CH⁶⁺ at a bond length of 0.6, 4pπ state: a lower bound for an excited state, by cutting at its nodes

An electron moves around two fixed nuclei on the z axis: A, of charge 6, at z = −0.3, and B, of charge 1, at z = 0.3. Its distances are a from A and b from B. In atomic units, without the constant Coulomb energy between A and B,
  H = −∇²/2 + V, with V = −6/a − 1/b.
Use the prolate spheroidal coordinates λ = 5(a + b)/3 and μ = 5(a − b)/3, and let p = λ² − μ², so that λ ≥ 1, −1 ≤ μ ≤ 1 and V = 50μ/(3p) − 70λ/(3p). The eigenfunctions with angular momentum 1 about the axis can be taken to be (x + iy) times a function of λ times a function of μ. E is the energy of the one with two nodes in λ and no nodes in μ, named here by its united-atom limit. Numerically, E ≈ −1.47455 (computed). The task is to prove E ≥ −1.476 without a basis set.

With the factor x + iy taken out, 0.18p(H + 1.476) acts as the sum of
  L = −(λ² − 1)∂²/∂λ² − 4λ∂/∂λ + 0.26568λ² − 4.2λ and
  M = −(1 − μ²)∂²/∂μ² + 4μ∂/∂μ + 3μ − 0.26568μ².
Let F be L's eigenvalue with two nodes, and G be M's with no nodes. If −1.476 is replaced by a higher energy, F + G falls, because p > 0, and it vanishes at E. So the claim is that F + G ≥ 0. Numerically F ≈ 0.49978 and G ≈ −0.48987, so the two lower bounds can afford to lose 0.00991 between them.

To bound an eigenvalue with n nodes, cut the range at any n points. Vanishing there is n conditions, so by the min–max principle the eigenvalue is at least the lowest of the pieces' own lowest eigenvalues, for functions that vanish at the cuts. Nothing is lost if the cuts are at the true nodes. By Barta's inequality, a piece's lowest eigenvalue is at least the infimum of w = Lφ/φ, or Mφ/φ, for any smooth φ that is positive inside it. Take φ to be exp(−S) times a factor that vanishes at the cuts, with separate coefficients in S on each piece. Each round works on one variable, and first tries moving its cuts, if any are free to move. If there are none, or that wins back too little of the loss, it adds a term instead. The terms to try are drawn at random from a short list, with some constants sized from the computed mean of λ on its outermost piece. They are judged by the total over the pieces, since moving the cuts can share out a gain. Optimized values are only computed. The losses come from the printed numbers, as does the final percentage, which is rounded up.

A hydrogen-like 4p orbital with this energy has its radial nodes at r ≈ 0.804 and 2.11. At that distance from the axis in the midplane, λ = √(1 + 100r²/9), so first cut at λ = 2.9 and 7.1. With only λ in S, some piece has no bound (computed), so include ln(λ) too.
On 1 ≤ λ ≤ 2.9, with φ = (2.9 − λ) exp(−αλ − β ln(λ)),
  w = −β(λ² − 1)/λ² + 4β + (4α − 4.2)λ + 0.26568λ² − 2β(λ² − 1)/(λ(2.9 − λ)) − 2α(λ² − 1)/(2.9 − λ) + 4λ/(2.9 − λ) − (β/λ + α)²(λ² − 1).
The best choice is α ≈ 0.755 and β ≈ −0.055, for which inf w ≈ 0.97.
On 2.9 ≤ λ ≤ 7.1, with φ = (7.1 − λ)(λ − 2.9) exp(−αλ − β ln(λ)),
  w = −β(λ² − 1)/λ² + 4β + (4α − 4.2)λ + 0.26568λ² + 2β(10 − 2λ)(λ² − 1)/(λ(7.1 − λ)(λ − 2.9)) − (2 + 40λ − 10λ²)/((7.1 − λ)(λ − 2.9)) + 2α(10 − 2λ)(λ² − 1)/((7.1 − λ)(λ − 2.9)) − (β/λ + α)²(λ² − 1).
The best choice is α ≈ 0.499 and β ≈ 0.133, for which inf w ≈ 0.28.
On λ ≥ 7.1, with φ = (λ − 7.1) exp(−αλ − β ln(λ)),
  w = −β(λ² − 1)/λ² + 4β + (4α − 4.2)λ + 0.26568λ² + 2β(λ² − 1)/(λ(λ − 7.1)) + 2α(λ² − 1)/(λ − 7.1) − 4λ/(λ − 7.1) − (β/λ + α)²(λ² − 1).
The best choice is α ≈ 0.515 and β ≈ −1.32, for which inf w ≈ −1.06.

μ needs no cut.
On −1 ≤ μ ≤ 1, with φ = exp(−αμ),
  w = −α²(1 − μ²) + (3 − 4α)μ − 0.26568μ².
The best choice is α ≈ 0.712, for which inf w ≈ −0.531.

Round 1. The bounds lose 1.6 on F and 0.041 on G, so work on F. The lowest piece is λ ≥ 7.1. A piece's level rises as it shrinks, so adjust the cuts numerically, towards equal bounds. Rounded, the new cuts are at λ = 3.113 and 7.506, and inf w on the pieces is 0.355, 0.356 and 0.357.

Round 2. The bounds lose 0.14 on F and 0.041 on G, so work on F. An attempt to move the cuts gains little. The piece whose bound is furthest below its own computed level is λ ≥ 7.506, where the best S is about 0.5154λ − 1.44 ln(λ), for which w is 17.12, 0.84, 0.61, 3.53 and 10.19 at λ = 7.8, 9.7, 13.3, 22.5 and 40.5. Try another term in S:
  term | inf w on each piece
  ln(10 + λ) | 0.400, 0.357, 0.857
  ln(1 + λ) | 0.395, 0.356, 0.878
  1/(1 + λ) | 0.379, 0.356, 0.873
  λ³ | 0.402, 0.357, 0.357
On the unbounded piece, λ² or λ³ would send w to −∞, so neither is ever used there, and the last entry in such a row is just the old bound.
Keep ln(1 + λ), which has the highest total, so that S = αλ + β ln(λ) + γ ln(1 + λ).

Round 3. The bounds lose 0.14 on F and 0.041 on G, so work on F. The lowest piece is 3.113 ≤ λ ≤ 7.506. A piece's level rises as it shrinks, so adjust the cuts numerically, towards equal bounds. Rounded, the new cuts are at λ = 3.078 and 7.408, and inf w on the pieces is 0.4894, 0.4899 and 0.4887.

Round 4. The bounds lose 0.011 on F and 0.041 on G, so work on G. The best S is about 0.71μ, for which w is −0.455, −0.524, −0.504, −0.402 and −0.224 at μ = −0.9, −0.5, 0, 0.4 and 0.8. Try another term in S:
  term | inf w
  μ⁴ | −0.5248
  μ⁶ | −0.5297
  1/(2 − μ) | −0.5141
Keep 1/(2 − μ), so that S = αμ + β/(2 − μ).

Round 5. The bounds lose 0.011 on F and 0.024 on G, so work on G. The best S is about 0.694μ + 0.118/(2 − μ), for which w is −0.460, −0.510, −0.494, −0.438 and −0.421 at μ = −0.9, −0.5, 0, 0.4 and 0.8. Try another term in S:
  term | inf w
  1/(2 + μ) | −0.5048
  μ⁴ | −0.5118
  μ⁶ | −0.5096
  μ² | −0.4934
  ln(2 + μ) | −0.5018
Keep μ², so that S = αμ + β/(2 − μ) + γμ².

Round 6. The bounds lose 0.011 on F and 0.0035 on G, so work on F. An attempt to move the cuts gains little. The piece whose bound is furthest below its own computed level is λ ≥ 7.408, where the best S is about 0.49574λ − 10.133 ln(λ) + 9.7 ln(1 + λ), for which w is 2.100, 0.489, 0.495, 1.113 and 10.175 at λ = 7.7, 9.6, 13.2, 22.4 and 40.4. Try another term in S:
  term | inf w on each piece
  ln(10 + λ) | 0.4966, 0.4903, 0.4980
  λ³ | 0.4979, 0.4903, 0.4887
  λ² | 0.4971, 0.4903, 0.4887
Keep ln(10 + λ), which has the highest total, so that S = αλ + β ln(λ) + γ ln(1 + λ) + δ ln(10 + λ).

Round 7. The bounds lose 0.0095 on F and 0.0035 on G, so work on F. The lowest piece is 3.078 ≤ λ ≤ 7.408. A piece's level rises as it shrinks, so adjust the cuts numerically, towards equal bounds. Rounded, the new cuts are at λ = 3.07835 and 7.40738, and inf w on the pieces is 0.4956, 0.4957 and 0.4956.

The bounds are now about 0.49560 and −0.49335, whose sum is safely positive. So it is enough to prove F ≥ 0.4945 and G ≥ −0.4945. On each piece, try subsets of the terms, and keep the fewest that leave room for rounding. Round their coefficients one at a time, optimizing the rest again. With these rounded coefficients, each piece's inequality is one for a polynomial on an interval, and is proved by Bernstein subdivision:
  1 ≤ λ ≤ 3.07835: φ = (3.07835 − λ) exp(−S) with S = 1.526λ − 0.109 ln(λ) + 0.6 ln(1 + λ) − 12 ln(10 + λ) gives w ≥ 0.4945
  3.07835 ≤ λ ≤ 7.40738: φ = (7.40738 − λ)(λ − 3.07835) exp(−S) with S = 0.5139λ − 0.091 ln(1 + λ) + 0.05 ln(10 + λ) gives w ≥ 0.4945
  λ ≥ 7.40738: φ = (λ − 7.40738) exp(−S) with S = 0.5154λ − 13.453 ln(λ) + 14.4 ln(1 + λ) − 2.3 ln(10 + λ) gives w ≥ 0.4945
  −1 ≤ μ ≤ 1: φ = exp(−S) with S = 0.722μ + 0.05/(2 − μ) + 0.017μ² gives w ≥ −0.4945
Hence F + G ≥ 0, and E ≥ −1.476, which is within 0.099% of the computed E.